Contact forces on a line: energy bounds for AABBC with masses 2 : 3 : 6

Particles on a continuous line, at zero total momentum, have H = Σpᵢ²/2mᵢ − Σgᵢⱼ δ(xᵢ − xⱼ), with ħ = 1, masses m_A = 2, m_B = 3 and m_C = 6, and couplings g_AA = 0, g_AB = 2, g_AC = 3, g_BB = −1 and g_BC = 2. Like particles are bosons. Bound the bottom E of the spectrum of AABBC, and test its stability.

Bounds given as decimals are rounded outwards (lower ones down, upper ones up), and decimal values of ε down. Percentages come from the printed numbers.

Pairs. If the kinetic energy is shared out as Σaᵢⱼpᵢⱼ², with pᵢⱼ conjugate to xᵢ − xⱼ, each attractive pair contributes at least −g²/4a. With μ the reduced mass, the naive a = 1/(8μ) drops the pairs' overall motion, and Hall and Post's a = (mᵢ + mⱼ)/(2μΣm) does not. Their optimized version also mixes spectators' momenta into each pᵢⱼ (particles are numbered alphabetically). Percentages are gaps to the best upper bound, relative to its size.
The attractive pairs AB, AC and BC get a = (5/48, 1/12, 1/16) and E ≥ 4 × (−48/5) + 2 × (−27) + 2 × (−16) = −622/5 (166%), or a = (25/192, 1/6, 9/64) and E ≥ 4 × (−192/25) + 2 × (−27/2) + 2 × (−64/9) ≥ −71.95 (54%). With p₁₃ = (p₁ − p₃)/2 − (35/428)p₂ + (3/214)p₄ − (5/214)p₅, p₁₅ = (p₁ − p₅)/2 − (95/308)p₂ − (5/22)(p₃ + p₄) and p₃₅ = (p₃ − p₅)/2 − (5/24)(p₁ + p₂) − (19/72)p₄, the shares can be a = (0.16580, 0.21055, 0.13528), rounded down, and E ≥ −60.29 (29%).

Orderings. Cut space into the orderings of the particles, and split each contact's g into shares y and y′ for the two orderings that meet there. In one ordering, give the particles numbers u that step up by y from left to right. Completing the squares |∂ᵢΨ + 2mᵢuᵢΨ|², with Σmu shifted to 0, absorbs those shares and leaves the energy ε = −2[Σmu² − (Σmu)²/Σm], so E ≥ min ε. One choice is y = g/2. Another is Barta's, 2mᵢuᵢ = −∂ᵢ ln ψ for ψ = exp(−Σκᵢⱼ|xᵢ − xⱼ|) with κ = μg, and then ε is ψ's local energy. Mirror images are counted together.
Here κ = 0 (AA), 12/5 (AB), 9/2 (AC), −3/2 (BB) and 4 (BC).
ordering | ε for y = g/2 | 2mu from ψ | its ε
AABBC | −375/32 | −93/10, −93/10, 23/10, −7/10, 17 | −1639/24
AABCB | −36 | −93/10, −93/10, 23/10, 9, 73/10 | −59.76
AACBB | −807/32 | −93/10, −93/10, 1, 103/10, 73/10 | −69.90
ABABC | −68 | −93/10, −5/2, −9/2, −7/10, 17 | −51.90
ABACB | −2407/32 | −93/10, −5/2, −9/2, 9, 73/10 | −43.36
ABBAC | −1383/32 | −93/10, −5/2, −11/2, 3/10, 17 | −51.82
ABBCA | −735/32 | −93/10, −5/2, −11/2, 8, 93/10 | −54.67
ABCAB | −2143/32 | −93/10, −5/2, 0, 9/2, 73/10 | −36.61
ABCBA | −44 | −93/10, −5/2, 0, 5/2, 93/10 | −45.33
ACABB | −1815/32 | −93/10, −8, −3/10, 103/10, 73/10 | −1285/24
ACBAB | −511/8 | −93/10, −8, 11/2, 9/2, 73/10 | −45.95
BAABC | −42 | −73/10, −9/2, −9/2, −7/10, 17 | −43.18
BAACB | −1527/32 | −73/10, −9/2, −9/2, 9, 73/10 | −34.64
BABAC | −775/8 | −73/10, −9/2, −11/2, 3/10, 17 | −43.10
BACAB | −93 | −73/10, −9/2, 0, 9/2, 73/10 | −27.89
BBAAC | −1023/32 | −73/10, −103/10, 3/10, 3/10, 17 | −50.70
Halving is limited by BABAC, where u = (0, 1, 2, 3, 9/2) and E ≥ −2[307/2 − 41²/16] = −775/8 (107%). Barta's choice is limited by AACBB, and gives E ≥ −69.90 (49%).

Best shares. Maximizing min ε, with y + y′ ≥ g at each contact, is a convex problem, whose solution is rounded here. The last column compares its multipliers with the orderings' probabilities in the best one-term trial state, each rounded so that they add up to 1.
ordering | y | ε | probability
AABBC | 0, 2.22, −0.5, 1.39 | −47.26 | 0.039 / 0.033
AABCB | 0, 2.04, 0.63, 0.61 | −47.23 | 0.074 / 0.065
AACBB | 0, 1.99, 1.37, −0.5 | −47.30 | 0.081 / 0.065
ABABC | 1.48, −0.22, 1.01, 1.26 | −47.26 | 0.046 / 0.043
ABACB | 1.37, −0.04, 1.64, 0.74 | −47.29 | 0.084 / 0.085
ABBAC | 1.68, −0.5, 0.99, 1.33 | −47.31 | 0.046 / 0.043
ABBCA | 1.81, −0.5, 1.4, 1.67 | −47.08 | 0.084 / 0.081
ABCAB | 1.49, 0.77, 1.36, 0.28 | −47.45 | 0.100 / 0.111
ABCBA | 1.72, 0.6, 0.6, 1.72 | −47.38 | 0.051 / 0.053
ACABB | 1.46, 1.01, 1.28, −0.5 | −47.23 | 0.072 / 0.065
ACBAB | 1.59, 1.23, 0.72, 0.19 | −47.22 | 0.083 / 0.085
BAABC | 0.52, 0, 1.28, 1.16 | −47.12 | 0.042 / 0.045
BAACB | 0.63, 0, 1.79, 0.84 | −47.31 | 0.074 / 0.089
BABAC | 0.32, 0.51, 0.72, 1.41 | −47.36 | 0.043 / 0.045
BACAB | 0.51, 1.21, 1.21, 0.51 | −47.22 | 0.045 / 0.058
BBAAC | −0.5, 1.49, 0, 1.54 | −47.26 | 0.036 / 0.034
So E ≥ −47.45, and with six decimals in y, E ≥ −47.27 (0.96%, 0.1 s).

Upper bounds. The state exp(−Σ c × gap between neighbours) is continuous if each rate c depends only on the two groups that the gap separates, and an ordering then has weight Π1/c, as does its mirror image.
Barta's ψ has c = 93/10 (A|ABBC), 73/10 (B|AABC), 17 (C|AABB), 93/5 (AA|BBC), 59/5 (AB|ABC), 173/10 (AC|ABB), 88/5 (BB|AAC) and 163/10 (BC|AAB), and the weighted mean of its unrounded ε gives E ≤ −45.73. Rates (8.9, 8.5, 17, 17, 13, 17, 17, 17) give −46.57, and a sum of six such terms gives −46.82 (12 s).

Result. The same method bounds the fragments, whose energies are the break-up thresholds. For the whole cluster, −47.27 ≤ E ≤ −46.82. The thresholds obey E(AABC) ≥ −31.30, E(ABBC) ≥ −25.82, E(ABC) + E(AB) ≥ −19.60 and E(AAC) + E(BB) ≥ −13.72, and the rest are no lower than the last, so AABBC is stable by at least 15.